N-representability conditions along a potential curve: starting from 5 electrons in 5 orbitals of the radical [CH2]C(C)C

We compare three geometries.
A. The radical C₄H₉ (SMILES [CH2]C(C)C, with its heavy atoms numbered from the left). Bond lengths in Å: C2–C4 1.55; C2–H7 1.10.
B. The radical C₄H₉, with its C2–H7 bond stretched from 1.10 to 1.80 Å. Bond lengths in Å: C2–C4 1.55.
C. The radical C₄H₉, with its C2–H7 bond stretched from 1.10 to 2.60 Å. Bond lengths in Å: C2–C4 1.55.

We keep 5 electrons in 5 atom-centred combinations of ROHF/cc-pVDZ orbitals of the doublet, and freeze the other 28. They are 1 = sp(C2→C4), 2 = sp(C4→C2), 3 = sp(C2→H7), 4 = s(H7), 5 = p(C1). At C, 3 = p(C2→H7).

H = Σ h_pq E_pq + ½ Σ (pq|rs)(E_pq E_rs − δ_qr E_ps), where E_pq = a_p†a_q + b_p†b_q, and a and b annihilate up and down electrons. Our bounds are for this finite model, defined by these rounded integrals, with h_pq = h_qp, (pq|rs) = (qp|rs) = (rs|pq) and all others zero. Repulsion integrals under 4 were replaced by their mean field. All energies are in millihartree. H leaves out the nuclear repulsion and the frozen electrons' energy, which change with the geometry, so only the gaps can be compared between geometries. Each integral is given at A/B/C.
h11 = −2186/−2031/−1926, h22 = −1768/−1690/−1623, h33 = −2194/−1908/−1725, h44 = −1730/−1465/−1224, h55 = −1406/−1353/−1301, h12 = −441/−451/−452, h13 = −121/−89/−59, h14 = −57/−9/3, h15 = −74/−71/−71, h23 = −54/−7/23, h24 = −37/−16/−2, h25 = 2/1/−1, h34 = −402/−121/−29, h35 = 45/59/72, h45 = −12/−6/−13
(11|11) = 808/821/824, (11|22) = 488/492/492, (11|33) = 660/613/593, (11|44) = 378/277/210, (11|55) = 295/294/295, (22|22) = 775/776/775, (22|33) = 368/356/352, (22|44) = 262/214/173, (22|55) = 225/226/228, (33|33) = 812/678/608, (33|44) = 495/340/241, (33|55) = 297/292/292, (44|44) = 790/635/544, (44|55) = 229/194/161, (55|55) = 553/556/557
(12|12) = 15/15/15, (13|13) = 67/61/61, (14|14) = 6/0/0, (23|23) = 4/4/0, (34|34) = 16/10/7
(11|12) = 18/21/22, (11|13) = 28/9/0, (11|14) = 17/0/−4, (11|15) = −16/−17/−16, (11|23) = 4/0/0, (11|34) = −25/−30/−32, (11|35) = 4/5/9, (22|12) = 21/19/18, (22|13) = 22/5/−6, (22|14) = 11/0/0, (22|15) = −8/−8/−8, (22|23) = −16/−21/−20, (22|24) = −5/−9/−8, (22|34) = −7/−10/−13, (33|12) = −9/−4/0, (33|13) = 30/26/15, (33|14) = 7/0/0, (33|15) = −7/−4/0, (33|23) = 14/12/9, (33|34) = 0/−16/−22, (33|35) = 14/10/10, (44|13) = 25/22/14, (44|14) = −17/−4/0, (44|23) = 10/7/4, (44|24) = 0/5/4, (44|34) = 29/0/−6, (44|35) = 6/4/0, (44|45) = 0/−6/−4, (55|13) = −16/−15/−16, (55|25) = 5/5/4, (55|34) = −4/−5/−7, (55|35) = 0/0/5
(12|13) = 6/0/0, (13|14) = −6/−6/−6, (13|34) = 7/5/4

We want one set of conditions that bounds the energy E of the lowest doublet well at all three geometries. Which are needed where? The variational 2-RDM (two-electron reduced density matrix) lower bound, or bootstrap, is a semidefinite program. Its unknowns are the one- and two-body moments (expectation values), and it minimizes ⟨H⟩ under conditions that the true state meets. The moments that it finds, the minimizer, need not be those of any state. They can be taken real, and averaged over spin rotations. For an open shell, averaging over rotations makes the program smaller but the bound weaker. We start with the sum rules ⟨N⟩ = 5, ⟨E_pq N⟩ = 5⟨E_pq⟩ and ⟨S²⟩ = ¾, and with ⟨O†O⟩ ≥ 0 for every O that removes two electrons (the P condition), adds two (Q) or moves one (G). At each step we try further conditions, going on to larger ones, up to a limit, if none gains much. We shortlist them by their results, and from that list keep the cheapest that lowers the largest gap at least nine tenths as much as the best.

For orbital 1, say, α1 = a1†a1, β1 = b1†b1, α1′ = 1 − α1, n1 = E11, m1 = 2 − n1, q1 = n1 − 1, S1 is its spin, and s1 projects on single occupation. Numbers are computed in floating point unless they are called proved. Proved bounds are rounded outwards. Unproved energies and gains can be off by 1 in their last digit, as we round them so that they add up. Working uses the printed numbers, an expectation value given without working uses the unrounded moments, and a 0 may be a small number rounded.

The upper bounds come from trial states. Their main configurations are given as the number of electrons in each orbital, with their weights rounded down.
At A, the lowest doublet eigenvector is at −7046.354, with 11111 33.1%, 11201 13.7%, 02111 11.9%, 20111 11.3%, 11021 9.5%, 02201 5.7%.
At B, the lowest doublet eigenvector is at −6142.723, with 11111 38.1%, 02111 13.6%, 20111 13.0%, 11021 11.0%, 11201 5.6%, 20021 4.8%.
At C, the lowest doublet eigenvector is at −5643.663, with 11111 40.9%, 02111 14.6%, 20111 14.0%, 11021 6.8%, 11012 3.7%, 20021 3.2%.

Step 1. P, Q and G leave gaps of 2.269, 4.874 and 7.290.

We look at A. We show a few of the moments, rounded, in units of 10⁻⁴. We mostly pick ones that differ a lot from the trial state's, or that a test below depends on.
moment | meaning | trial state | minimizer
S1·S5 | spin correlation of sp(C2→C4) and p(C1) | −205 | −326
S2·S5 | spin correlation of sp(C4→C2) and p(C1) | 194 | 276
S3·S5 | spin correlation of sp(C2→H7) and p(C1) | −107 | −138
S4·S5 | spin correlation of s(H7) and p(C1) | 101 | 144
E51 | an electron from sp(C2→C4) to p(C1) | 1567 | 1656
E53 | an electron from sp(C2→H7) to p(C1) | −1122 | −1200
E54n5 | an electron from s(H7) to p(C1), times electrons in p(C1) | −515 | −472
Against the trial state, the minimizer changes the terms of H that move no electrons by −2.87. Among the others, it saves most on moving an electron from sp(C2→C4) to p(C1) (−1.77), then an electron from sp(C2→H7) to p(C1) (−0.97).

To find the numbered tests, we scan thousands of simple inequalities at the minimizer, and pick a few that it breaks, favouring short ones with a large estimated gain.

Erdahl's T1 condition is ⟨O†O + OO†⟩ ≥ 0 for any sum O of products of three annihilators. The three-body terms cancel.
(1) This tests the amplitude for moving an electron from s(H7) to p(C1) with the T1 operators u = a3a4b5 and v = a3a5b5, writing (u,v) for ⟨u†v + vu†⟩.
(u,u) = ⟨α3α4β5 + α3′α4′β5′⟩ = ⟨¼ + ¼ q3q4 + ¼ q3q5 + ¼ q4q5 + ⅓ S3·S4 − ⅓ S3·S5 − ⅓ S4·S5⟩ = 2500 + ¼(−4056) + ¼(−39) + ¼(−79) + ⅓(−4344) − ⅓(−138) − ⅓(144) = 6.5
(v,v) = ⟨α3α5β5 + α3′α5′β5′⟩ = ⟨½ − ½ s5 + ½ q3q5⟩ = 5000 − ½(9652) + ½(−39) = 154.5
(u,v) = ⟨−a5†a4 + a5†a4α3 + a5†a4β5⟩ = ⟨−⅓ E54 + ½ E54n5 + ⅙ E54q3 − ⅙ E34E53⟩ = −⅓(−41) + ½(−472) + ⅙(587) − ⅙(−1164) = 69.5
For O = 3u − v, (O,O) = 9(6.5) + 154.5 − 6(69.5) = −204, which is impossible. The trial state gives 67.

We look at B.
moment | meaning | trial state | minimizer
S3·S5 | spin correlation of sp(C2→H7) and p(C1) | −710 | −992
S4·S5 | spin correlation of s(H7) and p(C1) | 612 | 821
E51 | an electron from sp(C2→C4) to p(C1) | 1405 | 1544
E53 | an electron from sp(C2→H7) to p(C1) | −2303 | −2576
E34E53 | electrons from s(H7) to sp(C2→H7) and from sp(C2→H7) to p(C1) | −1991 | −2336
Against the trial state, the minimizer changes the terms of H that move no electrons by −6.27. Among the others, it saves most on moving an electron from sp(C2→H7) to p(C1) (−3.95), then an electron from sp(C2→C4) to p(C1) (−2.53).

(2) This tests the amplitude for moving an electron from s(H7) to p(C1) with the T1 operators u = a3a4b5, v = a3a4b4 and w = a3a5b5.
(u,u) = ⟨α3α4β5 + α3′α4′β5′⟩ = ⟨¼ + ¼ q3q4 + ¼ q3q5 + ¼ q4q5 + ⅓ S3·S4 − ⅓ S3·S5 − ⅓ S4·S5⟩ = 123
(v,v) = ⟨α3α4β4 + α3′α4′β4′⟩ = ⟨½ − ½ s4 + ½ q3q4⟩ = 86
(w,w) = ⟨α3α5β5 + α3′α5′β5′⟩ = ⟨½ − ½ s5 + ½ q3q5⟩ = 181
(u,v) = ⟨−b5†b4 + b5†b4α3 + b5†b4α4⟩ = ⟨⅓ E54 − ½ E54m4 + ⅓ E54q3 + ⅙ E34E53⟩ = −124
(u,w) = ⟨−a5†a4 + a5†a4α3 + a5†a4β5⟩ = ⟨−⅓ E54 + ½ E54n5 + ⅙ E54q3 − ⅙ E34E53⟩ = 193
(v,w) = ⟨a5†b5†b4a4⟩ = ⟨½ E54²⟩ = −66
For O = 2u + v − w, (O,O) = 4(123) + 86 + 181 + 4(−124) − 4(193) − 2(−66) = −377, which is impossible. The trial state gives 61.

We look at C.
moment | meaning | trial state | minimizer
S1·S3 | spin correlation of sp(C2→C4) and p(C2→H7) | 195 | 366
S2·S3 | spin correlation of sp(C4→C2) and p(C2→H7) | −272 | −457
E51 | an electron from sp(C2→C4) to p(C1) | 1222 | 1342
E43n4 | an electron from p(C2→H7) to s(H7), times electrons in s(H7) | 3871 | 3942
E34E53 | electrons from s(H7) to p(C2→H7) and from p(C2→H7) to p(C1) | −2326 | −3247
Against the trial state, the minimizer changes the terms of H that move no electrons by −8.74. Among the others, it saves most on moving an electron from sp(C2→C4) to p(C1) (−2.10), then an electron from p(C2→H7) to s(H7) (−1.30), then a pair from sp(C2→C4) to p(C2→H7) (−0.75).

(3) This tests the amplitude for moving an electron from s(H7) to p(C1) with the T1 operators u = a3a4b4, v = a3b3a4 and w = b3a4a5.
(u,u) = ⟨α3α4β4 + α3′α4′β4′⟩ = ⟨½ − ½ s4 + ½ q3q4⟩ = 162
(v,v) = ⟨α3β3α4 + α3′β3′α4′⟩ = ⟨½ − ½ s3 + ½ q3q4⟩ = 569
(w,w) = ⟨β3α4α5 + β3′α4′α5′⟩ = ⟨¼ + ¼ q3q4 + ¼ q3q5 + ¼ q4q5 − ⅓ S3·S4 − ⅓ S3·S5 + ⅓ S4·S5⟩ = 4747
(u,v) = ⟨b4†b3 − b4†b3α3 − b4†b3α4⟩ = ⟨−½ E43n4 + ½ E43m3⟩ = −118
(u,w) = ⟨−a5†b3†b4a3⟩ = ⟨−⅙ E54 − ⅙ E54q3 − ⅓ E34E53⟩ = 958
(v,w) = ⟨−a5†a3 + a5†a3β3 + a5†a3α4⟩ = ⟨⅙ E53 − ½ E53m3 + ⅙ E53q4 − ⅙ E43E54⟩ = 113
For O = 6u + v − w, (O,O) = 36(162) + 569 + 4747 + 12(−118) − 12(958) − 2(113) = −1990, which is impossible. The trial state gives 317.

T2 is like T1, but for products of a creator followed by two annihilators. Braces limit O to some orbitals. Three sets in braces give the orbitals for each of O's three factors. Doublet or quartet limits O to that spin. We can ask that a few orbitals have a positive reduced density matrix, with only the electron numbers and spins that the other orbitals can complete. Its higher moments are new unknowns, shared with any other condition on those orbitals.
A condition's cost is its number of Lagrange multipliers: one for an equation or inequality, and r(r + 1)/2 for each spin block with r rows, which makes 1000 for P, Q and G. Its gain is the rise in the bound when we add it and solve again.
To search for good orbitals for a type of condition, we estimate the gains of many choices at one geometry, solve with up to three of the most promising, and list the best at that geometry. Other candidates may just take the orbitals of a numbered test. In all we solve with 17 conditions, and list 10.
condition | cost | gain at A | gain at B | gain at C | largest gap
(3) with any coefficients | 6 | 0.006 | 0.224 | 1.189 | 6.101
T1 on {3}{5}{4,5} | 7 | 0.185 | 0.484 | 0.000 | 7.290
doublet T2 on {4,5}†{2}{1,4} | 36 | 0.000 | 0.000 | 0.136 | 7.154
T1 on {1,2,5} | 37 | 0.308 | 0.319 | 0.339 | 6.951
T1 on {3,4,5} | 37 | 0.251 | 0.709 | 1.389 | 5.901
(3) for every choice of orbitals | 60 | 0.000 | 0.145 | 1.142 | 6.148
density matrix of {3,4,5} | 103 | 0.326 | 1.069 | 1.831 | 5.459
density matrices of {1,2,5} and {3,4,5} | 206 | 0.769 | 1.852 | 2.710 | 4.580
T1 on {1,2}{1,3}{2,4,5} | 218 | 1.137 | 2.147 | 2.954 | 4.336
T1 on {1,2,3,5} | 220 | 0.783 | 1.925 | 2.623 | 4.667
We keep the density matrices of {1,2,5} and {3,4,5}, and the gaps become 1.500, 3.022 and 4.580.

Step 2. The largest gap is at C.
moment | meaning | trial state | minimizer
S1·S2 | spin correlation of sp(C2→C4) and sp(C4→C2) | −4286 | −4343
S1·S3 | spin correlation of sp(C2→C4) and p(C2→H7) | 195 | 378
S2·S3 | spin correlation of sp(C4→C2) and p(C2→H7) | −272 | −466
E51 | an electron from sp(C2→C4) to p(C1) | 1222 | 1307
E51E35 | electrons from sp(C2→C4) to p(C1) and from p(C1) to p(C2→H7) | −975 | −1413

(4) This tests the amplitude for moving an electron from sp(C2→C4) to p(C2→H7) with the T1 operators u = a1a2a5, v = a2a3a5 and w = a1a3a5.
(u,u) = ⟨α1α2α5 + α1′α2′α5′⟩ = ⟨¼ + ¼ q1q2 + ¼ q1q5 + ¼ q2q5 + ⅓ S1·S2 + ⅓ S1·S5 + ⅓ S2·S5⟩ = 13
(v,v) = ⟨α2α3α5 + α2′α3′α5′⟩ = ⟨¼ + ¼ q2q3 + ¼ q2q5 + ¼ q3q5 + ⅓ S2·S3 + ⅓ S2·S5 + ⅓ S3·S5⟩ = 1020
(w,w) = ⟨α1α3α5 + α1′α3′α5′⟩ = ⟨¼ + ¼ q1q3 + ¼ q1q5 + ¼ q3q5 + ⅓ S1·S3 + ⅓ S1·S5 + ⅓ S3·S5⟩ = 1007
(u,v) = ⟨a3†a1 − a3†a1α2 − a3†a1α5⟩ = ⟨⅙ E31 − ⅙ E31q2 − ⅙ E31q5 + ⅙ E21E32 + ⅙ E51E35⟩ = −142
(u,w) = ⟨−a3†a2 + a3†a2α1 + a3†a2α5⟩ = ⟨−⅙ E32 + ⅙ E32q1 + ⅙ E32q5 − ⅙ E12E31 − ⅙ E52E35⟩ = −55
(v,w) = ⟨−a2†a1 + a2†a1α3 + a2†a1α5⟩ = ⟨−⅙ E21 + ⅙ E21q3 + ⅙ E21q5 − ⅙ E31E23 − ⅙ E51E25⟩ = −267
For O = 15u + 2v + w, (O,O) = 225(13) + 4(1020) + 1007 + 60(−142) + 30(−55) + 4(−267) = −3226, which is impossible. The trial state gives 1594. Mixing in 3226/4820 ≈ 67% of the trial state would repair it, so alone it can close at most that much of the gap.

We solve with 12 conditions, and list 8.
condition | cost | gain at A | gain at B | gain at C | largest gap
(4) alone | 1 | 0.000 | 0.003 | 0.255 | 4.325
quartet T2 on {1,2,3} | 45 | 0.000 | 0.000 | 0.000 | 4.580
density matrix of {1,2,4} | 103 | 0.168 | 0.279 | 0.670 | 3.910
density matrix of {1,2,3} | 103 | 0.169 | 0.272 | 0.819 | 3.761
density matrices of {1,2,3} and {1,2,4} | 206 | 0.188 | 0.341 | 1.088 | 3.492
T1 on {1}{1,2,4,5}{2,3,4,5} | 211 | 0.464 | 1.264 | 1.887 | 2.693
T1 on {1,2,3,4} | 220 | 0.318 | 0.862 | 1.060 | 3.520
T1 on {1,2,3,5} | 220 | 0.182 | 0.921 | 1.714 | 2.866
We keep T1 on {1}{1,2,4,5}{2,3,4,5}, and the gaps become 1.036, 1.758 and 2.693.

Step 3. The largest gap is at C. The unit is now 10⁻⁵.
moment | meaning | trial state | minimizer
S1·S3 | spin correlation of sp(C2→C4) and p(C2→H7) | 1952 | 2627
S2·S3 | spin correlation of sp(C4→C2) and p(C2→H7) | −2725 | −3495
E51 | an electron from sp(C2→C4) to p(C1) | 12219 | 12942
E13E51 | electrons from p(C2→H7) to sp(C2→C4) and from sp(C2→C4) to p(C1) | 28400 | 29368
E51E35 | electrons from sp(C2→C4) to p(C1) and from p(C1) to p(C2→H7) | −9754 | −13555

(5) This tests the amplitude for moving an electron from sp(C2→C4) to p(C2→H7) with the T1 operators u = a1a2a5, v = a1a2a3 and w = a2a3a5.
(u,u) = ⟨α1α2α5 + α1′α2′α5′⟩ = ⟨¼ + ¼ q1q2 + ¼ q1q5 + ¼ q2q5 + ⅓ S1·S2 + ⅓ S1·S5 + ⅓ S2·S5⟩ = 164
(v,v) = ⟨α1α2α3 + α1′α2′α3′⟩ = ⟨¼ + ¼ q1q2 + ¼ q1q3 + ¼ q2q3 + ⅓ S1·S2 + ⅓ S1·S3 + ⅓ S2·S3⟩ = 148
(w,w) = ⟨α2α3α5 + α2′α3′α5′⟩ = ⟨¼ + ¼ q2q3 + ¼ q2q5 + ¼ q3q5 + ⅓ S2·S3 + ⅓ S2·S5 + ⅓ S3·S5⟩ = 10330
(u,v) = ⟨−a5†a3 + a5†a3α1 + a5†a3α2⟩ = ⟨−⅙ E53 + ⅙ E53q1 + ⅙ E53q2 − ⅙ E13E51 − ⅙ E23E52⟩ = −65
(u,w) = ⟨a3†a1 − a3†a1α2 − a3†a1α5⟩ = ⟨⅙ E31 − ⅙ E31q2 − ⅙ E31q5 + ⅙ E21E32 + ⅙ E51E35⟩ = −1228
(v,w) = ⟨−a5†a1 + a5†a1α2 + a5†a1α3⟩ = ⟨−⅙ E51 + ⅙ E51q2 + ⅙ E51q3 − ⅙ E21E52 − ⅙ E31E53⟩ = −400
For O = 8u + 5v + w, (O,O) = 64(164) + 25(148) + 10330 + 80(−65) + 16(−1228) + 10(−400) = −4322, which is impossible. The trial state gives 3760.

We solve with 15 conditions, and list 11.
condition | cost | gain at A | gain at B | gain at C | largest gap
T1 on {1,2,3} | 37 | 0.000 | 0.000 | 0.000 | 2.693
(5) for every choice of orbitals | 120 | 0.009 | 0.002 | 0.034 | 2.659
density matrices of {1,2,3} and {1,2,4} | 206 | 0.098 | 0.108 | 0.265 | 2.428
doublet T2 on {1,2,3,4,5}†{3,4}{3,4} | 210 | 0.000 | 0.000 | 0.008 | 2.685
T1 on {1,2,3,5} | 220 | 0.036 | 0.147 | 0.342 | 2.351
T1 on {1,3,4,5} | 220 | 0.049 | 0.196 | 0.320 | 2.373
doublet T2 on {2,4,5}†{3,4}{4,5} | 231 | 0.053 | 0.017 | 0.000 | 2.693
density matrices of {1,2,3}, {1,2,4} and {1,3,4} | 309 | 0.221 | 0.186 | 0.432 | 2.261
T2 on {1,2}†{3,4,5}{1,3,4,5} | 543 | 0.094 | 0.015 | 0.014 | 2.679
all of T1 | 875 | 0.799 | 1.146 | 1.748 | 0.945
quartet T2 | 1275 | 0.640 | 0.778 | 0.985 | 1.708
We keep all of T1, and the gaps become 0.237, 0.612 and 0.945.

Step 4. The largest gap is at C. The unit is now 10⁻⁴.
moment | meaning | trial state | minimizer
S1·S3 | spin correlation of sp(C2→C4) and p(C2→H7) | 195 | 233
S2·S3 | spin correlation of sp(C4→C2) and p(C2→H7) | −272 | −313
S3·S4 | spin correlation of p(C2→H7) and s(H7) | −3568 | −3614
E43 | an electron from p(C2→H7) to s(H7) | 5773 | 5802
E51 | an electron from sp(C2→C4) to p(C1) | 1222 | 1250

T2′ extends T2 by letting each of its two squares add its own single annihilators, on any of the same orbitals, to O.
We solve with 6 conditions, and list 3.
condition | cost | gain at A | gain at B | gain at C | largest gap
quartet T2 | 1275 | 0.051 | 0.108 | 0.197 | 0.748
T2′ on {1,2,3,5} | 2928 | 0.048 | 0.143 | 0.195 | 0.750
T2 on {1,2,3}†{1,2,3,4,5}{1,2,3,4,5} | 3315 | 0.000 | 0.005 | 0.031 | 0.914
We keep quartet T2, and the gaps become 0.186, 0.504 and 0.748.

The non-parallelity error, the largest gap less the smallest, has gone from 5.021 to 0.562. For comparison, P, Q and G would leave 0.237, 0.612 and 0.945 with all of T1 at a cost of 875, or 0.020, 0.075 and 0.118 with all of T2′ at a cost of 10455.

For the member of the multiplet with Sz = S, which S₊ annihilates, instead of the average over rotations, P, Q and G alone would cost 2795 and leave an energy gap of 1.035 at A, 1.842 at B and 2.567 at C.

For the conditions that we kept, the Lagrange multipliers write H as a constant plus terms with nonnegative expectation values (a sum-of-squares certificate, too long to print). Rounding them and the trial states, checking in exact arithmetic and rounding the result outwards proves −7046.540 ≤ E(A) ≤ −7046.353, −6143.228 ≤ E(B) ≤ −6142.723 and −5644.411 ≤ E(C) ≤ −5643.662.
Evaluating the certificate in the trial state shows where the remaining gap at C is, rounded so as to add up: 0.057 in P, 0.011 in Q, 0.282 in G, 0.004 in the density matrices of {1,2,5} and {3,4,5}, 0.252 in all of T1 and 0.142 in quartet T2. The other condition has under 0.001.